Delsarte–Yudin bounds for 72 axes on ℝP² with the Yukawa repulsion exp(−12r)/r

N = 72 undirected axes in ℝ³ act as classical particles. Two at an angle θ have the distance r = sin θ. The energy E sums exp(−12r)/r over all 2556 pairs, and E₀ is its minimum.

Bounds are rounded outwards (lower ones down, upper ones up). Gaps come from the printed bounds.

Write exp(−12r)/r as f(t), with t = cos²θ. The zonal polynomials of ℝP² are P₁ = (3t − 1)/2, P₂ = (35t² − 30t + 3)/8, P₃ = (231t³ − 315t² + 105t − 5)/16, P₄ = (6435t⁴ − 12012t³ + 6930t² − 1260t + 35)/128, P₅ = (46189t⁵ − 109395t⁴ + 90090t³ − 30030t² + 3465t − 63)/256, P₆ = (676039t⁶ − 1939938t⁵ + 2078505t⁴ − 1021020t³ + 225225t² − 18018t + 231)/1024, … By the addition theorem, each structure factor S_k = 1 + (1/36) Σ_pairs P_k(t) is a sum of squares. For h = Σ c_k P_k,
E = 2592 c₀ − 36 h(1) + Σ_pairs (f − h) + 36 Σ_(k≥1) c_k S_k,
so E₀ ≥ 2592 c₀ − 36 h(1) if h ≤ f and c₁, c₂, … ≥ 0.

Where should h touch f? The uniform moments are ⟨t^j⟩ = 1/3, 1/5, 1/7, 1/9, 1/11, 1/13, 1/15, 1/17, 1/19, … If S₁ to S_m vanished, a particle's 71 partners would have Σ t^j = 72⟨t^j⟩ − 1 = 23, 67/5, 65/7, 7, 61/11, 59/13, 19/5, 55/17, 53/19, … up to j = m. Rule m, the Gauss or Radau quadrature for these sums, puts w partners at each root t of a polynomial. As f's derivatives are nonnegative, its Hermite interpolant there is an h ≤ f. Each has c_k ≥ 0, and proves E₀ ≥ 36 Σ w f. The last column is the rule's own 1 + Σ w P_(m+1)(t), which no real configuration can make negative. The table skips some m, and its entries are calculated from the unrounded t and w.
m | polynomial | t (w) | f(t) | lower bound | S_(m+1)
1 | 71t − 23 | 0.324 (71) | 6.309×10⁻⁵ | 0.1 | −26
2 | t(115t − 67) | 0 (31.52), 0.583 (39.48) | 6.144×10⁻⁶, 0.0006649 | 0.9 | −21
3 | 385t² − 320t + 31 | 0.112 (46.21), 0.719 (24.79) | 1.302×10⁻⁵, 0.003268 | 2.9 | −18
4 | t(651t² − 700t + 145) | 0 (20.13), 0.280 (33.88), 0.795 (16.99) | 6.144×10⁻⁶, 4.463×10⁻⁵, 0.009673 | 5.9 | −16
5 | 4389t³ − 5775t² + 1855t − 85 | 0.055 (33.04), 0.421 (25.51), 0.840 (12.44) | 8.819×10⁻⁶, 0.0001421, 0.02064 | 9.38 | −14
7 | 7865t⁴ − 14014t³ + 7700t² − 1330t + 35 | 0.032 (25.41), 0.262 (22.01), 0.603 (15.74), 0.885 (7.84) | 7.571×10⁻⁶, 3.871×10⁻⁵, 0.0008256, 0.05073 | 14.82 | −9.4
8 | t(12155t⁴ − 24310t³ + 16016t² − 3850t + 245) | 0 (11.46), 0.098 (21.71), 0.351 (18.2), 0.656 (12.89), 0.896 (6.75) | 6.144×10⁻⁶, 1.181×10⁻⁵, 7.850×10⁻⁵, 0.001493, 0.06396 | 16.28 | −6.9
9 | 138567t⁵ − 303875t⁴ + 230230t³ − 70070t² + 7315t − 119 | 0.020 (20.11), 0.168 (18.43), 0.417 (15.27), 0.688 (11.01), 0.900 (6.18) | 6.992×10⁻⁶, 1.936×10⁻⁵, 0.0001373, 0.002186, 0.07196 | 16.965 | −3.1
10 | t(499681t⁵ − 1154725t⁴ + 948090t³ − 330330t² + 45045t − 1617) | 0 (8.42), 0.054 (16.71), 0.212 (15.83), 0.445 (13.69), 0.697 (10.32), 0.902 (6.03) | 6.144×10⁻⁶, 8.802×10⁻⁶, 2.668×10⁻⁵, 0.0001761, 0.002473, 0.07403 | 17.109 | 4.7
At m = 11, the rule has a root outside (0, 1). Rule 10 has S₁₂ = 11, S₁₃ = −8.4, S₁₄ = 2.1, S₁₅ = −0.42, S₁₆ = 0.69.

For an explicit h of degree 5, round the nodes to 0.1, 0.1, 0.4, 0.4, 0.8, 0.8 (doubled where h is tangent). Calculated unrounded and shown to 5 decimals, f's divided differences are
order 0: 0.00001, 0.00001, 0.00012, 0.00012, 0.01044, 0.01044
order 1: 0.00008, 0.00036, 0.00102, 0.02581, 0.16621
order 2: 0.00091, 0.00221, 0.06198, 0.351
order 3: 0.00433, 0.08539, 0.72255
order 4: 0.11581, 0.91023
order 5: 1.13488
h = 0.00001 + 0.00008(t − 0.1) + 0.00091(t − 0.1)² + 0.00433(t − 0.1)²(t − 0.4) + 0.11581(t − 0.1)²(t − 0.4)² + 1.13488(t − 0.1)²(t − 0.4)²(t − 0.8)
= −0.00127 + 0.03379t − 0.30847t² + 1.17092t³ − 1.92697t⁴ + 1.13488t⁵
= 0.00464 + 0.02208 P₁ + 0.02858 P₂ + 0.02616 P₃ + 0.01514 P₄ + 0.00629 P₅.
Here f − h = (t − 0.1)²(t − 0.4)²(t − 0.8)² f⁽⁶⁾(ξ)/720 ≥ 0, h(1) = 0.1029 and E₀ ≥ 8.3.

Rule 10 violates S₁₃ ≥ 0. Linear programs go further, with h ≤ f proved in interval arithmetic.
degree | k > 10 held at S_k ≈ 0 | nearest shells t (w) with w ≥ 0.01, uncertified | lower bound | next S_k ≤ −0.002 (k ≤ 30) | seconds
13 | 13 | 0.453 (13.02), 0.699 (10.17), 0.902 (6.01) | 17.125 | S₁₄ = −7.5 | 0.1
14 | 13, 14 | 0.475 (10.71), 0.702 (9.87), 0.902 (5.99) | 17.146 | S₁₅ = −6.6 | 0.07
15 | 13, 14, 15 | 0.529 (5.98), 0.707 (9.25), 0.902 (5.95) | 17.171 | S₁₆ = −5.6 | 0.1
16 | 13, 14, 15, 16 | 0.594 (4.51), 0.715 (8.05), 0.903 (5.91) | 17.193 | S₁₇ = −4.3 | 0.07
30 | 13, 14, 15, 16, 17, 18, 21, 24, 25, 28, 29 | 0.653 (6.24), 0.734 (5.03), 0.903 (5.86) | 17.216 | – | 0.1

The best of 1000 numerical descents has, numerically, the point group Th, 8 kinds of site and the Delaunay coordinations 5 (×6), 6 (×66), with t from 0.0002 to 0.915. Its verified energy gives 17.216 ≤ E₀ ≤ 17.447. Relative to the upper bound, the gap is 99% at degree 1, 95% at 2, 83% at 3, 66% at 4, 46% at 5, 15% at 7, 6.7% at 8, 2.8% at 9, 1.9% at 10, 1.8% at 13, 1.7% at 14, 1.6% at 15, 1.5% at 16 and 1.3% at 30.

Of the remaining gap of 0.231, Σ (f − h) supplies 48.7% (all shares are uncertified, and from unrounded values). Here the trial's pairs are assigned to the relaxed optimum's nearest shell in t, for the first 7 of 11:
r | partners, relaxed | partners, trial | share of gap
0.312 | 5.86 | 5.92 | 45.6%
0.516 | 5.03 | 5.58 | 2.0%
0.589 | 6.24 | 5.83 | 0.6%
0.738 | 9.19 | 9.67 | 0.4%
0.806 | 6.61 | 6.42 | 0.1%
0.893 | 8.47 | 5.67 | under 0.1%
0.916 | 4.54 | 7.5 | under 0.1%
The S_k supply 51.3%, with 17.0% from those that the next table leaves out. Forbidding P_k at degree 30 adds the last column to the relative gap. A 0 means zero within the solvers' tolerance.
k | c_k | relaxed S_k | trial S_k | share of gap | loss
1 | 0.0750 | 0 | 0 | 0% | 98%
2 | 0.113 | 0 | 0.00020 | 0.3% | 96%
8 | 0.0222 | 0 | 0.021 | 7.3% | 12%
9 | 0.00916 | 0 | 0.098 | 14.1% | 4.5%
10 | 0.00236 | 0 | 0.29 | 10.7% | 0.58%
11 | 0 | 7.6 | 7.2 | 0% | 0
12 | 0 | 1.9 | 1.5 | 0% | 0
13 | 0.000710 | 0 | 0.17 | 1.9% | 0.36%

No slack term can exceed the gap, so a ground state has every r ≥ 0.18 (by interval bounds on the last f − h; the trial's least is 0.292) and S₁ ≤ 0.231/(36c₁) ≤ 0.086.